A sum of squares for the Ising model in a tilted field on an infinite chain of period two

Each site has a spin ½ with Pauli matrices X, Y, Z, and a string is a product of these. H is the sum of h over all shifts of the site numbers by multiples of 2. Enclose the ground-state energy per cell, e₀, for
  (a) h = 2Z₁Z₂ + Z₂Z₃ − 3X₁ − 4X₂ − Z₁ − 2Z₂
  (b) h = 4Z₁Z₂ + 3Z₂Z₃ − X₁ − 4X₂ − 2Z₁ − Z₂
  (c) h = 2Z₁Z₂ + Z₂Z₃ − 5X₁ − 5X₂ − Z₁ − 2Z₂

Bounds are rounded outwards (lower ones down, upper ones up). Unless stated otherwise, percentages come from the rounded numbers as printed.

(a) Giving each term its own lowest eigenvalue, e₀ ≥ −13. The aim is to write the energy as a constant plus squares A†A, whose means cannot be negative. H is unchanged by shifts. Average the ground state over them, and write ≃ between operators that then have equal means. In A†A, two strings with real coefficients leave a cross term only if they commute, and a relative factor i reverses that. Take
  A₁ = 2 − Z₁ − 4Z₂ − Z₃ + 4iY₂
    A₁†A₁ = 38 − 4Z₁ − 16Z₂ − 4Z₃ + 8Z₁Z₂ + 2Z₁Z₃ + 8Z₂Z₃ − 32X₂ ≃ 38 − 8Z₁ − 16Z₂ + 8Z₁Z₂ + 2Z₁Z₃ + 8Z₂Z₃ − 32X₂
  A₂ = 10 + 4Z₁Z₂ − 10X₁ − Z₁Z₃
    A₂² = 217 + 80Z₁Z₂ − 200X₁ − 20Z₁Z₃ − 8Z₂Z₃
Let W = 10A₁†A₁ + A₂², and compare it with the energy term by term:
operator | coefficient in W | in 80h
Z₁Z₂ | 10·8 + 80 = 160 | 160
Z₂Z₃ | 10·8 − 8 = 72 | 80
X₁ | −200 | −240
X₂ | 10·(−32) = −320 | −320
Z₁ | 10·(−8) = −80 | −80
Z₂ | 10·(−16) = −160 | −160
Z₁Z₃ | 10·2 − 20 = 0 | 0
1 | 10·38 + 217 = 597 | 0
So 80h ≃ W − 597 + 8Z₂Z₃ − 40X₁. As ⟨W⟩ ≥ 0 and no string's mean exceeds 1 in size, e₀ ≥ (−597 − 8 − 40)/80 = −129/16 = −8.0625.

For an upper bound, take the state (unnormalized, with Z = 1 on ↑), repeated every two sites:
  5|↑↑⟩ + 4|↑↓⟩ + 6|↓↑⟩ + 3|↓↓⟩ on sites 1 and 2, with ⟨X₁⟩ = 42/43, ⟨Z₁⟩ = −2/43, ⟨X₂⟩ = 38/43, ⟨Z₂⟩ = 18/43, ⟨Z₁Z₂⟩ = −9/43
A term's mean is the product of its parts' means in the blocks. This gives ⟨h⟩ = 2·(−9/43) + (18/43)·(−2/43) − 3·(42/43) − 4·(38/43) + 2/43 − 2·(18/43) ≤ −7.6938.

Hence −8.0625 ≤ e₀ ≤ −7.6938, a gap of 4.8% of the trial energy's depth below the spectrum's mean (at 0). A ring of 12 sites gives −7.759 (uncertified). Of the unrounded lower bound's slack in that ring, in shares rounded to add up, the squares in turn hold 45%, 20%, and the leftover terms 35%.

(b) Term by term, e₀ ≥ −15. Average as before. Take
  A₁ = 8 + 4Z₁Z₂ + 3Z₂Z₃ − 4X₂ − Z₂
    A₁² = 106 + 64Z₁Z₂ + 48Z₂Z₃ − 64X₂ − 16Z₂ + 24Z₁Z₃ − 8Z₁ − 6Z₃ ≃ 106 + 64Z₁Z₂ + 48Z₂Z₃ − 64X₂ − 16Z₂ + 24Z₁Z₃ − 14Z₁
  A₂ = 6 − 2X₃ − 3Z₃ − 3Z₁Z₃
    A₂² = 58 − 24X₃ − 36Z₃ − 36Z₁Z₃ + 18Z₁ ≃ 58 − 24X₁ − 18Z₁ − 36Z₁Z₃
Let W = 3A₁² + 2A₂²:
operator | in W | in 48h
Z₁Z₂ | 3·64 = 192 | 192
Z₂Z₃ | 3·48 = 144 | 144
X₁ | 2·(−24) = −48 | −48
X₂ | 3·(−64) = −192 | −192
Z₁ | 3·(−14) + 2·(−18) = −78 | −96
Z₂ | 3·(−16) = −48 | −48
Z₁Z₃ | 3·24 + 2·(−36) = 0 | 0
1 | 3·106 + 2·58 = 434 | 0
So 48h ≃ W − 434 − 18Z₁. Thus e₀ ≥ (−434 − 18)/48 = −113/12 ≥ −9.4167.

For an upper bound, start from the state with Z₁ = X₂ = 1, repeated every two sites. With c = cos θ and s = sin θ, U = exp(iθG/2) has U†PU = cP + i·sPG if P anticommutes with G. Apply U, with all its repeats, for
  G = Y₂, c₁ = 3/5, s₁ = −4/5
Only products of the fixed strings have nonzero means in the starting state, so ⟨Z₁Z₂⟩ = ⟨Z₂Z₃⟩ = ⟨Z₂⟩ = s₁ = −4/5, ⟨X₁⟩ = 0, ⟨X₂⟩ = c₁ = 3/5, ⟨Z₁⟩ = 1. This gives ⟨h⟩ = 4·(−4/5) + 3·(−4/5) − 4·(3/5) − 2 + 4/5 = −46/5 = −9.2.

Hence −9.4167 ≤ e₀ ≤ −9.2, a gap of 2.4% of the trial energy's depth below the spectrum's mean (at 0). A ring of 12 sites gives −9.284. The squares hold 47%, 50%, and the leftover terms 3%.

(c) Term by term, e₀ ≥ −16. Average as before. Take
  A₁ = 8 − 8X₁ − Z₁Z₃
    A₁² = 129 − 128X₁ − 16Z₁Z₃
  A₂ = 6 + 2Z₁Z₂ + Z₂Z₃ − 5X₂ − 2Z₂
    A₂² = 70 + 24Z₁Z₂ + 12Z₂Z₃ − 60X₂ − 24Z₂ + 4Z₁Z₃ − 8Z₁ − 4Z₃ ≃ 70 + 24Z₁Z₂ + 12Z₂Z₃ − 60X₂ − 24Z₂ + 4Z₁Z₃ − 12Z₁
Let W = A₁² + 4A₂²:
operator | in W | in 48h
Z₁Z₂ | 4·24 = 96 | 96
Z₂Z₃ | 4·12 = 48 | 48
X₁ | −128 | −240
X₂ | 4·(−60) = −240 | −240
Z₁ | 4·(−12) = −48 | −48
Z₂ | 4·(−24) = −96 | −96
Z₁Z₃ | −16 + 4·4 = 0 | 0
1 | 129 + 4·70 = 409 | 0
So 48h ≃ W − 409 − 112X₁. Thus e₀ ≥ (−409 − 112)/48 = −521/48 ≥ −10.8542.

For an upper bound, take the state, repeated every two sites:
  6|↑↑⟩ + 5|↑↓⟩ + 7|↓↑⟩ + 4|↓↓⟩ on sites 1 and 2, with ⟨X₁⟩ = 62/63, ⟨Z₁⟩ = −2/63, ⟨X₂⟩ = 58/63, ⟨Z₂⟩ = 22/63, ⟨Z₁Z₂⟩ = −11/63
This gives ⟨h⟩ = 2·(−11/63) + (22/63)·(−2/63) − 5·(62/63) − 5·(58/63) + 2/63 − 2·(22/63) ≤ −10.5507.

Hence −10.8542 ≤ e₀ ≤ −10.5507, a gap of 2.9% of the trial energy's depth below the spectrum's mean (at 0). A ring of 12 sites gives −10.596. The squares hold 26%, 55%, and the leftover terms 19%.